Ising model on the ruby lattice, with J₁, J₂, J₃, J₄, J₅ and J₆

The infinite ruby lattice has sites (−1,−1), (2,−1), (1,1), (3,1), (−1,2), (1,3), repeated with periods (5,0) and (0,5), with metric R² = x² + xy + y². Each site has a spin σ = ±1, and H = Σ J σᵢσⱼ, counting each pair once, with couplings labelled by symmetry class.

class | R² | example | pairs per site
1 | 3 | (2,−1) to (1,1) | 1
2 | 4 | (1,1) to (3,1) | 1
3 | 7 | (4,−1) to (1,1) | 1
4 | 9 | (−2,1) to (1,1) | 1
5 | 12 | (−1,−1) to (1,1) | 1/2
6 | 13 | (1,1) to (4,2) | 2

Bound the ground-state energy per site, E₀, for (J₁, J₂, J₃, J₄, J₅, J₆) = (10, −4, 2, 6, 1, −3), (−3, −1, −1, 1, 1, 1), (4, 4, −2, 1, 1, 3), (5, 4, 1, 1, −1, 1) and (8, −3, −4, 8, 3, −6).

With spatial averages C = ⟨σᵢσⱼ⟩, the energy per site is E = J₁C₁ + J₂C₂ + J₃C₃ + J₄C₄ + (1/2)J₅C₅ + 2J₆C₆. An inequality that holds in every state of a small cluster can be averaged over all the cluster's symmetry images. That makes it a linear constraint on these moments in any configuration, periodic or not. Below, a, b, c, … are the values on a cluster's sites, in order, and brackets give the classes of their pairs. Each step adds a constraint that the last optimum violates, and minimizes E again. The steps were picked from a wider search, with the final certificate known.

For (10, −4, 2, 6, 1, −3), E = 10C₁ − 4C₂ + 2C₃ + 6C₄ + (1/2)C₅ − 6C₆. Term by term, E ≥ −57/2 at the moments (C₁, C₂, C₃, C₄, C₅, C₆) = (−1, 1, −1, −1, −1, 1).
On the triangle a (−2,1), b (1,1), c (−1,2) [ac, bc in class 1; ab in 4], ⟨(a+b+c)²⟩ = 3 + 4C₁ + 2C₄ ≥ 1, as the sum is odd, so L₁ = 1 + 2C₁ + C₄ ≥ 0. It was −2 at the last optimum; now linear programming gives E ≥ −37/2 at (0, 1, −1, −1, −1, 1).
On the triangle a (1,1), b (3,1), c (−1,2) [ac in 1; ab in 2; bc in 6], (a−b+c)² ≥ 1 gives L₂ = 1 + C₁ − C₂ − C₆ ≥ 0. It was −1; now E ≥ −29/2 at (0, 0, −1, −1, −1, 1).
On (1,−2), (−2,1), (1,1) [all pairs in class 4], (a+b+c)² ≥ 1 gives L₃ = 1 + 3C₄ ≥ 0. It was −2; now E ≥ −25/2 at (−1/3, −1/3, −1, −1/3, −1, 1).
On (1,1), (4,2), (1,3) [ac in 2; bc in 3; ab in 6], (b+c−a)² ≥ 1 gives L₄ = 1 − C₂ + C₃ − C₆ ≥ 0. It was −2/3; now E ≥ −67/6 at (−1/3, −1/3, −1/3, −1/3, −1, 1).
On (1,1), (4,2), (2,4) [bc in 2; ab, ac in 6], (b+c−a)² ≥ 1 gives L₅ = 1 + C₂ − 2C₆ ≥ 0. It was −4/3; now E ≥ −185/18 at (−1/3, 1/9, −1/3, −1/3, −1, 5/9).
On (2,−1), (−2,1), (1,1) [ac in 1; bc in 4; ab in 5], (a+b+c)² ≥ 1 gives L₆ = 1 + C₁ + C₄ + C₅ ≥ 0. It was −2/3; now E ≥ −179/18 at (−1/3, 1/9, −1/3, −1/3, −1/3, 5/9).
On a (2,−1), b (4,−1), c (1,1), d (3,1), e (1,3) [ac, bd in 1; ab, cd, ce, de in 2; ad, bc in 3; ae, be in 6], ⟨(a+b+c+d−e)²⟩ = 5 + 4C₁ + 4C₃ − 4C₆ ≥ 1, so L₇ = 1 + C₁ + C₃ − C₆ ≥ 0. It was −2/9; now E ≥ −19/2 at (−1/3, 1/3, −1/3, −1/3, −1/3, 1/3).
On a (1,−2), b (2,−1), c (−2,1), d (1,1), e (−1,2) [ab, bd, ce, de in 1; ac, ad, be, cd in 4; ae, bc in 5], ⟨(a+b+c+d+e)²⟩ = 5 + 8C₁ + 8C₄ + 4C₅ ≥ 1, so L₈ = 1 + 2C₁ + 2C₄ + C₅ ≥ 0. It was −2/3; now E ≥ −55/6 at (−1/3, 1/3, −1/3, −1/3, 1/3, 1/3).
The certificate is E + 55/6 = (3/2)L₁ + 4L₂ + (7/6)L₃ + 2L₇ + (1/2)L₈, in which no term is negative. From above, a search of periodic cells suggests σ = −1 only at (2,−6), (4,−3), (−1,−1), (−2,1), (1,1), (3,1), (4,2), (1,3), (−3,4), (−1,4), (1,6), (1,8), with periods (5,5), (10,−10) (24-site cell). Per cell 16 of 24, 8 of 24, 16 of 24, 16 of 24, 4 of 12 and 16 of 48 pairs are antiparallel, which matches the optimum, so E₀ = −55/6.
Relative to the ordering energy (a uniformly random configuration’s energy minus this one’s), 55/6, the gap went 211%, 102%, 58%, 36%, 22%, 12%, 8.5%, 3.6%, 0, and dropping one constraint reopens it to 11% (L₁), 44% (L₂), 18% (L₃), 4.8% (L₇) or 3.6% (L₈). For general couplings the multipliers are (J₁ − J₂ + J₃ − J₅ + 4J₆)/2 on L₁, −J₃ − 2J₆ on L₂, (J₂ + 2J₄ − J₁ − J₃ − J₅ − 4J₆)/6 on L₃, J₃ + 2J₆ − J₂ on L₄, J₂ − 2J₆ on L₇ and J₅/2 on L₈. Varying J₅ alone, the proof holds for 0 ≤ J₅ ≤ 4.

For (−3, −1, −1, 1, 1, 1), E = −3C₁ − C₂ − C₃ + C₄ + (1/2)C₅ + 2C₆. With L₁ to L₈, E ≥ −47/6 at (1, 1, 1, −1/3, −1, −1).
On the sites of L₁, (a+b−c)² ≥ 1 gives L₉ = 1 − 2C₁ + C₄ ≥ 0. It was −4/3; now E ≥ −13/2 at (1, 1, 1, 1, −1, −1).
On the sites of L₂, (b+c−a)² ≥ 1 gives L₁₀ = 1 − C₁ − C₂ + C₆ ≥ 0. It was −2; now E ≥ −9/2 at (1, −1, 1, 1, −1, −1).
On the sites of L₅, (a+b+c)² ≥ 1 gives L₁₁ = 1 + C₂ + 2C₆ ≥ 0. It was −2; now E ≥ −73/18 at (1/3, 1/9, 1, −1/3, −1, −5/9).
On the sites of L₄, (a+b−c)² ≥ 1 gives L₁₂ = 1 − C₂ − C₃ + C₆ ≥ 0. It was −2/3; now E ≥ −23/6 at (1, −1/3, 1, 1, −1, −1/3).
On the sites of L₆, (a+b−c)² ≥ 1 gives L₁₃ = 1 − C₁ − C₄ + C₅ ≥ 0. It was −2; now E ≥ −61/18 at (1/3, 1/9, 1/3, −1/3, −1, −5/9).
On a (2,−1), b (3,1), c (−1,4), d (−2,1) [ab in 3; da in 5; bc, cd in 6], one of a = b, b ≠ c, c ≠ d, d ≠ a must fail. Their failure rates obey (1 − C₃)/2 + 2(1 + C₆)/2 + (1 + C₅)/2 ≥ 1, or L₁₄ = 2 − C₃ + C₅ + 2C₆ ≥ 0. It was −4/9; now E ≥ −13/4 at (1/2, 0, 1/2, 0, −1/2, −1/2).
On the sites of L₇, ⟨(a+b−c−d+e)²⟩ = 5 − 4C₁ − 4C₃ + 4C₆ ≥ 1, so L₁₅ = 1 − C₁ − C₃ + C₆ ≥ 0. It was −1/2; now E ≥ −19/6 at (1/3, 1/3, 1/3, −1/3, −1, −1/3).
The certificate is E + 19/6 = (1/6)L₃ + (1/2)L₉ + L₁₀ + L₁₅ + (1/2)(1 + C₅). Take σ = −1 only at (2,−1), (4,−1), (1,1), (3,1), (−1,2), (4,2), (1,3), (−1,4), (2,4), with periods (5,5), (−5,10) (18-site cell). Per cell 6 of 18, 6 of 18, 6 of 18, 12 of 18, 9 of 9 and 24 of 36 pairs are antiparallel, which matches the optimum, so E₀ = −19/6.
Relative to the ordering energy, 19/6, the gap went 147%, 105%, 42%, 28%, 21%, 7.0%, 2.6%, 0, and dropping one constraint reopens it to 11% (L₉), 21% (L₁₀) or 2.6% (L₁₅). Dropping just L₃ costs nothing. The simpler choice of σ = −1 only where y ≡ 1, 2, 3, 4 mod 10 (12-site cell) has moments (1/3, 1, 1/3, −1/3, −1, 1/3), so the certificate's nonzero term is L₁₅ = 2/3, and it lies 2/3 above the lower bound.

For (4, 4, −2, 1, 1, 3), E = 4C₁ + 4C₂ − 2C₃ + C₄ + (1/2)C₅ + 6C₆. With L₁ to L₁₅, E ≥ −19/2 at (−1, −1, 1, 1, −1, 0).
On the sites of L₂, (a+b+c)² ≥ 1 gives L₁₆ = 1 + C₁ + C₂ + C₆ ≥ 0. It was −1; now E ≥ −41/6 at (−1/3, −1/3, 1, −1/3, 1/3, −1/3).
The certificate is E + 41/6 = (1/2)L₈ + (4/3)L₁₁ + (1/3)L₁₂ + 3L₁₆ + (5/3)(1 − C₃). Take σ = −1 only at (−1,−1), (1,1), (−1,2), (1,3), (−1,4), (1,6), with periods (5,0), (−5,10) (12-site cell). Per cell 8 of 12, 8 of 12, 0 of 12, 8 of 12, 2 of 6 and 16 of 24 pairs are antiparallel, which matches the optimum, so E₀ = −41/6.
Relative to the ordering energy, 41/6, the gap went 39%, 0, and dropping one constraint reopens it to 4.9% (L₈), 2.4% (L₁₂) or 39% (L₁₆). Dropping just L₁₁ costs nothing. The simpler choice of σ = −1 only where y ≡ 2, 3 mod 5 (6-site cell) has moments (−1/3, −1/3, 1, −1/3, 1, −1/3), so the certificate's nonzero term is L₈ = 2/3, and it lies (1/2)·(2/3) = 1/3 above the lower bound.

For (5, 4, 1, 1, −1, 1), E = 5C₁ + 4C₂ + C₃ + C₄ − (1/2)C₅ + 2C₆. With L₁ to L₁₆, E ≥ −107/18 at (−1/3, −7/9, −5/9, −1/3, 1, 1/9).
On (2,−1), (1,1), (3,1) [ab in 1; bc in 2; ac in 3], (a+b+c)² ≥ 1 gives L₁₇ = 1 + C₁ + C₂ + C₃ ≥ 0. It was −2/3; now E ≥ −95/18 at (−1/3, −7/9, 1/9, −1/3, 1, 1/9).
On (1,1), (3,1), (1,3) [all pairs in class 2], (a+b+c)² ≥ 1 gives L₁₈ = 1 + 3C₂ ≥ 0. It was −4/3; now E ≥ −29/6 at (−1, −1/3, 1/3, 1, 1, 1/3).
On the sites of L₆, (a−b+c)² ≥ 1 gives L₁₉ = 1 + C₁ − C₄ − C₅ ≥ 0. It was −2, but (−1/3, −1/3, −1/3, −1/3, 1, −1/3) still reaches −29/6.
On the sites of L₇, ⟨(a+b+c+d+e)²⟩ = 5 + 4C₁ + 8C₂ + 4C₃ + 4C₆ ≥ 1, so L₂₀ = 1 + C₁ + 2C₂ + C₃ + C₆ ≥ 0. It was −2/3; now E ≥ −25/6 at (−1/3, −1/3, 1/3, −1/3, 1, −1/3).
The certificate is E + 25/6 = (3/2)L₁ + (1/4)L₁₁ + (1/2)L₁₆ + (5/12)L₁₈ + (1/2)L₁₉ + L₂₀. Take σ = −1 only at (−1,−3), (2,−1), (3,1), (1,3), (2,4), (3,6), with periods (5,0), (−5,10) (12-site cell). Per cell 8 of 12, 8 of 12, 4 of 12, 8 of 12, 0 of 6 and 16 of 24 pairs are antiparallel, which matches the optimum, so E₀ = −25/6.
Relative to the ordering energy, 25/6, the gap went 43%, 27%, 16%, 16%, 0, and dropping one constraint reopens it to 13% (L₁), 6.0% (L₁₆), 11% (L₁₈), 16% (L₁₉) or 16% (L₂₀). Dropping just L₁₁ costs nothing. For general couplings the multipliers are (2J₄ − J₅)/2 on L₁, (4J₄ + 4J₆ − 2J₁ − 3J₅)/4 on L₁₁, (2J₁ − 2J₃ − 4J₄ + 3J₅)/2 on L₁₆, (4J₂ + 4J₄ − 2J₁ − 4J₃ − 3J₅ − 4J₆)/12 on L₁₈, −J₅/2 on L₁₉ and J₃ on L₂₀. Varying J₆ alone, the proof holds for 3/4 ≤ J₆ ≤ 9/4. Below 3/4 the structure is beaten by σ = −1 only where y ≡ 1, 4, 7, 8 mod 10 (12-site cell), with moments (−1, −1/3, 1/3, 1, −1, 1/3). Above 9/4 it is beaten by σ = −1 only where x ≡ 1, 3 mod 5 (6-site cell), with moments (−1, 1, −1, 1, −1, −1).

For (8, −3, −4, 8, 3, −6), E = 8C₁ − 3C₂ − 4C₃ + 8C₄ + (3/2)C₅ − 12C₆. With L₁ to L₂₀, E ≥ −33/2 at (1/3, 5/9, 1, −1/3, −1, 7/9).
On (2,−1), (3,1), (−1,2) [ab in 3; ac in 4; bc in 6], (a−b+c)² ≥ 1 gives L₂₁ = 1 − C₃ + C₄ − C₆ ≥ 0. It was −10/9; now E ≥ −221/18 at (−1/3, 1/9, 1/9, −1/3, 1/3, 5/9).
On a (2,−1), b (1,1), c (3,1), d (−1,2), e (1,3) [ab, bd in 1; bc, be, ce in 2; ac, de in 3; ad in 4; ae, cd in 6], ⟨(a+b−c+d−e)²⟩ = 5 + 4C₁ − 2C₂ − 4C₃ + 2C₄ − 4C₆ ≥ 1, so L₂₂ = 2 + 2C₁ − C₂ − 2C₃ + C₄ − 2C₆ ≥ 0. It was −4/9; now E ≥ −73/6 at (0, 1/3, 0, −1/3, −1/3, 2/3).
On a (2,−1), b (−2,1), c (1,1), d (3,1), e (−1,2), f (−1,4), add these lines, whose means follow the arrows:
  ac + be + ce → 3C₁
  −cd → −C₂
  −ad → −C₃
  ae + bc → 2C₄
  ab → C₅
  −(bf + de + df) → −3C₆
Over 2⁶ states the least sum is −3, so L₂₃ = 3 + 3C₁ − C₂ − C₃ + 2C₄ + C₅ − 3C₆ ≥ 0. It was −1/3; now E ≥ −35/3 at (0, 1/3, 0, −1/3, 0, 2/3).
The certificate is E + 35/3 = (9/4)L₂ + (25/24)L₃ + (11/8)L₅ + (5/4)L₂₁ + (5/8)L₂₂ + (3/2)L₂₃. Take σ = −1 only where y ≡ 1, 2, 4, 6, 8, 9, 13, 17 mod 20 (24-site cell). Per cell 12 of 24, 8 of 24, 12 of 24, 16 of 24, 6 of 12 and 8 of 48 pairs are antiparallel, which matches the optimum, so E₀ = −35/3.
Relative to the ordering energy, 35/3, the gap went 41%, 5.2%, 4.3%, 0, and dropping one constraint reopens it to 7.1% (L₃), 5.2% (L₅), 0.29% (L₂₁), 2.4% (L₂₂) or 4.3% (L₂₃). Dropping just L₂ costs nothing. As C₁ = −(1/2)L₂ + (1/4)L₃ + (1/4)L₅ − (3/2)L₂₁ + (3/4)L₂₂, any configuration within ε of E₀ has −(6/5)ε ≤ C₁ ≤ (6/5)ε.

The searches whose results were kept took 0.06 s, with candidate clusters and inequalities already listed.